4 fermions (3 up, 1 down) with linear attraction and Coulomb repulsion in 3D

In the 3D continuum (ħ = 1), 4 fermions (3 up, 1 down) have H = Σ pᵢ²/2 + Σ (1/(4rᵢⱼ) + rᵢⱼ), with 6 pairs. Bound the lowest energy E at zero total momentum.

Final and intermediate bounds are rounded outwards (lower ones down, upper ones up), with their coefficients rounded in the safe direction. Gaps come from the printed numbers.

1. Hall and Post's identity. At zero total momentum Σ pᵢ² = Σ (pᵢ − pⱼ)²/4, so H is 1/2 of a sum over pairs of h = −∇² + 1/(2r) + 2r. Total spin at least 1 makes at least 3·4·2/8 + 1 = 4 of the 6 pairs triplets on average, and those are odd in r. Odd levels lie higher, so that least number is the worst case.

2. A Coulomb envelope. Positive powers of r are convex in 1/r, so they lie above their tangents, and −∇² − g/r ≥ −g²/(2ℓ + 2)² at angular momentum ℓ.
Touching at r = 1.1, h ≥ −∇² + 4.4 − 1.92/r ≥ 4.4 − 1.92²/4 = 3.4784 for even pairs.
Touching at r = 1.64, h ≥ −∇² + 6.56 − 4.8792/r ≥ 6.56 − 4.8792²/16 ≥ 5.0720 for odd pairs.
So E ≥ 3.4784 + 2·5.0720 ≥ 13.622.

3. Local energies. If φu > 0 and Q = r(h − ε)(φu)/φ ≥ 0, then h ≥ ε at that angular momentum, by Barta's inequality. The polynomial u is the series solution of Q = 0, cut off and rounded down.
Even pairs are lowest at ℓ = 0.
ε = 3.8, φ = exp(−1.4r): Q = −ru″ − (2 − 2.8r)u′ + (3.3 − 5.76r + 2r²)u.
Then u = 1 + 1.65r gives Q ≥ 4.305r − 7.504r² + 3.3r³ ≥ 0, as 7.504² ≤ 4·4.305·3.3.
ε = 3.99, φ = exp(−1.9r): Q = −ru″ − (2 − 3.8r)u′ + (4.3 − 7.6r + 2r²)u.
Then u = 1 + 2.15r + 1.63r² gives Q ≥ 0.035r + 5.057r² − 8.088r³ + 3.26r⁴ ≥ 0, as 8.088² ≤ 4·5.057·3.26.
ε = 4.09, φ = exp(−2.3r): Q = −ru″ − (2 − 4.6r)u′ + (5.1 − 9.38r + 2r²)u.
Then u = 1 + 2.55r + 2.55r² + 1.21r³ gives Q ≥ 0.055r + 0.026r² + 4.05r³ − 6.250r⁴ + 2.42r⁵ ≥ 0, as 6.250² ≤ 4·4.05·2.42.
Odd pairs are lowest at ℓ = 1.
ε = 5.2, φ = r·exp(−1.5r): Q = −ru″ − (4 − 3r)u′ + (6.5 − 7.45r + 2r²)u.
Then u = 1 + 1.6r gives Q ≥ 0.1 + 7.75r − 9.92r² + 3.2r³ ≥ 0, as 9.92² ≤ 4·7.75·3.2.
ε = 5.36, φ = r·exp(−2.1r): Q = −ru″ − (4 − 4.2r)u′ + (8.9 − 9.77r + 2r²)u.
Then u = 1 + 2.2r + 1.9r² gives Q ≥ 0.1 + 0.05r + 13.3r² − 14.2r³ + 3.8r⁴ ≥ 0, as 14.2² ≤ 4·13.3·3.8.
ε = 5.49, φ = r·exp(−2.4r): Q = −ru″ − (4 − 4.8r)u′ + (10.1 − 11.25r + 2r²)u.
Then u = 1 + 2.52r + 2.62r² + 1.40r³ gives Q ≥ 0.02 + 0.098r + 0.064r² + 9.865r³ − 10.51r⁴ + 2.8r⁵ ≥ 0, as 10.51² ≤ 4·9.865·2.8.
The first polynomials give E ≥ 3.8 + 2·5.2 = 14.2, and the last E ≥ 4.09 + 2·5.49 = 15.07.

4. A trial state. Fill the unit oscillator's orbitals, labelled by Cartesian quanta: (0,0,0) (1,0,0) (0,1,0) for spin up; (0,0,0) for spin down. The pair distribution follows from the form factors ⟨a|e^(ik·r)|b⟩, quoted without e^(−x/2), where x = k²/2. Each mode contributes the Laguerre polynomial Lₙ(y) on the diagonal, and the squared modulus (m!/n!)y^(n−m)[Lₘ^(n−m)(y)]² between m < n quanta, with y half the square of that component of k. The squared form factors between different orbitals average to x/3 for (0,0,0)(1,0,0), (0,0,0)(0,1,0); x²/15 for (1,0,0)(0,1,0).
Averaged over directions, the square of the diagonal form factors' sum is 16 − 16x/3 + 8x²/15.
Exchange removes the sum of all squared moduli, 3 + 8x²/15 (spin up) and 1 (spin down).
Halving the rest, Σ⟨e^(ik·rᵢⱼ)⟩ = (6 − 8x/3)e^(−x). By Fourier transformation, xʲe^(−x) adds to ⟨rˢ⟩ the Gaussian's value times (−s/2)(1 − s/2)…(j − 1 − s/2).
In Σ⟨1/rᵢⱼ⟩ the powers of x count as 1, 1/2 times √(2/π), which gives (6 − 4/3)·√(2/π) ≤ 3.7235.
In Σ⟨rᵢⱼ⟩ the powers of x count as 1, −1/2 times 2√(2/π), which gives (6 + 4/3)·2√(2/π) ≤ 11.703.
No particle can lose a quantum, so the centre of mass is in its ground state, and the relative motion has the oscillator energy 2 + 9/2 = 13/2, half of it kinetic.

5. The upper bound. Stretching that state by t gives ⟨H⟩ ≤ 13/(4t²) + 0.93088/t + 11.703t. At t = 0.85, E ≤ 15.541.

Result: 15.07 ≤ E ≤ 15.541. Relative to the trial state's kinetic energy, (13/4)/0.85² ≈ 4.50, the gaps are 42.6% (Coulomb envelope), 29.8% (first polynomial) and 10.5% (last polynomial). The pair's numerical solution, which guided each ε, would give 15.521 (uncertified).